Weighted cluster bounds for the Hubbard model on the dice lattice at n = 1

Spin-½ electrons move on an infinite two-dimensional lattice with sites A, B and C in each cell. Each cell's bonds, with the far end's cell offset in brackets, are A–B, B–A(1,0), C–A(1,0), B–A(0,1), C–A(0,1), C–A(1,1). Coordination numbers are 6 for A, and 3 for B and C.

  H = −Σ_bonds t T_ij + Σ_sites (U/2) q_i²,

with T_ij = Σ_σ (c†_iσ c_jσ + h.c.) and q_i = n_i − 1. Here t = 1 and U = 1. There is n = 1 electron per site, and e is the ground-state energy per site. How well do clusters of 2 to 8 sites, and stars, bound e from below?

Bounds are rounded outwards (lower ones down, upper ones up), and levels are rounded down unless marked “about”. Unless stated otherwise, gaps and percentages come from the printed numbers.

Single bonds. Sharing each site's terms equally among its bonds writes H as a sum of two-site operators h.
  6 per cell (1 = A, 2 = B): h = −T_12 + (1/12) q_1² + (1/6) q_2². Its covalent and even ionic singlets form [[0, −2], [−2, 0.25]]. With N = 0 to 4 electrons the lowest levels are 0.25, 0.125 − (1/24)√577 ≥ −0.8759, 0.125 − 0.125√257 ≥ −1.8790, 0.125 − (1/24)√577 ≥ −0.8759 and 0.25.
The minima add, so e ≥ 6 × (−1.879)/3 = −3.7580.

Stars. Give each site its own terms and half of each of its bonds. Its neighbours then enter through a single orbital 2, with hopping ½√(Σt²).
  A: Σt² = 6 × 1², so h = −√1.5 T_12 + 0.5 q_1², with lowest levels 0.5, −1, 0.25 − 0.25√97 ≥ −2.2123, −1 and 0.5 for N = 0 to 4.
  B and C: Σt² = 3 × 1², so h = −√0.75 T_12 + 0.5 q_1², with lowest levels 0.5, 0.25 − 0.25√13 ≥ −0.6514, −1.5, 0.25 − 0.25√13 ≥ −0.6514 and 0.5 for N = 0 to 4.
So e ≥ [−2.2123 + 2 × (−1.5000)]/3 ≥ −1.7375.

Upper bounds come from trial states. Uncorrelated sites, filled at random so as to minimize just the on-site terms, have energy 0. A Hartree–Fock state (local spins up to 0.27, a net spin of 0.17 per site) gives e ≤ −1.2802. Separate strips holding 5/6 of the bonds, in matrix-product states of bond dimension 50, give e ≤ −1.1457. A gap is the distance from a lower bound to −1.2802, relative to the energy 1.2802 gained over the uncorrelated sites.

Anderson's clusters. Averaging a ground state over the lattice's symmetries keeps its energy and gives equivalent terms equal means. The equivalent sites are B ~ C. So if a cluster operator h has the same total coefficient, for each type of term, as one cell of H, then 3e = ⟨h⟩, which is at least the lowest level λ of h over all sectors of particle number and Sᶻ. Particle–hole symmetry makes a chemical potential unnecessary. A cluster's means refer to the lowest state of h, or to a mixture if there are several. The table gives the lower bound on e when each total is shared equally, and when the shares are optimized. Sites are named by position, so B10 is site B of cell (1,0).
row | sites | shape | bonds | largest sector | equal weights | optimized | gap | seconds
(a) | B00 C00 A01 | path | 2 | 9 | −2.6267 | −2.6267 | 105% | <0.1
(b) | A00 B00 A01 | path | 2 | 9 | −2.6065 | −2.6065 | 104% | <0.1
(c) | B00 C00 A01 A10 | 4-ring | 4 | 36 | −1.8245 | −1.8245 | 43% | <0.1
(d) | A00 B00 A01 A10 | star | 3 | 36 | −2.1039 | −2.1039 | 64% | <0.1
(e) | B00 C00 A01 B01 A10 | 4-ring, one dangling site | 5 | 100 | −2.0264 | −1.8138 | 42% | 0.1
(f) | A00 B00 C00 A01 A10 | 4-ring, one dangling site | 5 | 100 | −2.0133 | −1.8061 | 41% | 0.1
(g) | B00 C00 A01 B01 A10 A11 | two 4-rings | 7 | 400 | −1.9503 | −1.7870 | 40% | 0.3
(h) | A00 B00 C00 A01 A10 A11 | 4-ring, two dangling sites | 6 | 400 | −1.9386 | −1.7895 | 40% | 0.3
(i) | B00 C00 A01 B01 A10 B10 A11 | three 4-rings | 9 | 1225 | −1.8416 | −1.7717 | 38% | 0.6
(j) | A00 B00 C00 A01 B01 A10 A11 | two 4-rings, one dangling site | 8 | 1225 | −1.9112 | −1.7707 | 38% | 2
(k) | B00 C00 A01 B01 C01 A10 B10 A11 | three 4-rings, one dangling site | 10 | 4900 | −1.7869 | −1.7061 | 33% | 9
(l) | A00 B00 C00 A01 B01 A02 A10 A11 | two 4-rings, two dangling sites | 9 | 4900 | −1.8767 | −1.7488 | 37% | 9
With equal weights (e), (f), (g), (h), (i), (j) and (l) each lose to some smaller cluster. Optimized, (i) with 7 sites beats every equal-weight row. At equal size, optimized (j) beats (i) despite having fewer bonds.

Number the sites as listed, from 1. Row (e) has bonds 13 15 23 25 34. Its optimized weights round to
  h = −3.01(T_13 + T_23)/2 − 2.93(T_15 + T_25)/2 − 0.06 T_34 + 0.3 q_3² + 0.2 q_5² + 1.02(q_1² + q_2²)/2 − 0.02 q_4².
With 0, 1, 2, … electrons the lowest levels are about 1.50, −1.85, −5.03, −5.29, −5.438, −5.442, −5.438, −5.29, −5.03, −1.85, 1.50. The proved minimum gives e ≥ −5.4418/3 ≥ −1.8140. A separate certificate, not shown, has less rounded coefficients, and its own minimum over all particle numbers gives −1.8138.

Row (f) has bonds 12 24 25 34 35. Its optimized weights round to
  h = −0.11 T_12 − 3.02(T_24 + T_25)/2 − 2.87(T_34 + T_35)/2 − 0.04 q_1² + 0.54(q_4² + q_5²)/2 + 0.59 q_2² + 0.41 q_3².
The levels are about 1.50, −1.84, −4.99, −5.26, −5.412, −5.420, −5.412, −5.26, −4.99, −1.84, 1.50. The proved minimum gives e ≥ −5.4196/3 ≥ −1.8066. A separate certificate with less rounded coefficients gives −1.8061.

Row (g) has bonds 13 15 23 25 26 34 46. Its optimized weights round to
  h = −1.51(T_13 + T_34)/2 − 1.42(T_15 + T_46)/2 − 1.54 T_23 − 1.53(T_25 + T_26)/2 + 0.36 q_3² + 0.14(q_5² + q_6²)/2 + 0.41(q_1² + q_4²)/2 + 0.59 q_2².
The levels are about 1.50, −1.16, −3.58, −4.41, −5.17, −5.29, −5.361, −5.29, −5.17, −4.41, −3.58, −1.16, 1.50. The proved minimum gives e ≥ −5.3610/3 = −1.7870.

Row (j) has bonds 12 24 26 34 36 37 45 57. In its certificate, h is the sum over rows of the coefficient times the average of the operators.
operators | equal share | mean at equal shares (uncertified) | optimized coefficient, rounded
T_ij, total −6:
  T_12 | 1/8 | 1.47 | −0.12
  T_24 | 1/8 | 0.94 | −0.93
  T_26 | 1/8 | 0.80 | −0.86
  T_34 | 1/8 | 0.37 | −1.45
  T_36 | 1/8 | 1.51 | −0.82
  T_37 | 1/8 | 1.04 | −0.64
  T_45 | 1/8 | 1.27 | −0.63
  T_57 | 1/8 | 1.13 | −0.55
q_i² on A, total 0.5:
  q_1² | 1/4 | 0.40 | −0.04
  q_4² | 1/4 | 0.42 | 0.34
  q_6² | 1/4 | 0.45 | 0.14
  q_7² | 1/4 | 0.42 | 0.06
q_i² on B and C, total 1:
  q_2² | 1/3 | 0.46 | 0.33
  q_3² | 1/3 | 0.45 | 0.5
  q_5² | 1/3 | 0.44 | 0.17
The levels are about 1.50, −1.09, −3.50, −4.32, −5.06, −5.22, −5.315, −5.312, −5.315, −5.22, −5.06, −4.32, −3.50, −1.09, 1.50. The proved minimum gives e ≥ −5.3152/3 ≥ −1.7718. A separate certificate with less rounded coefficients gives −1.7707. Equal weights let ⟨T_36⟩ exceed ⟨T_34⟩ by 1.14, and the optimum brings both to about 0.99.

Reweighting (j) gains 0.1405, or 22% of its gap at equal weights. By the unrounded bounds of separate runs, reweighting only T_ij gives 93% of that gain and only q_i² gives 1%.

The gap 0.4905 of (j) splits among the terms of H by the difference of their uncertified means:
term | coefficient per site | mean in the bound | in the best trial state | part of the gap
T_ij | −2 | 0.9933 | 0.7396 | 0.5074
q_i² on A | 1/6 | 0.4298 | 0.4953 | 0.0109
q_i² on B and C | 1/3 | 0.4331 | 0.3494 | −0.0279
These approximate parts add up to 0.4904.

Result: −1.7061 ≤ e ≤ −1.2802, a gap of 33%. The lower bound comes from row (k), by a separate certificate that is not shown.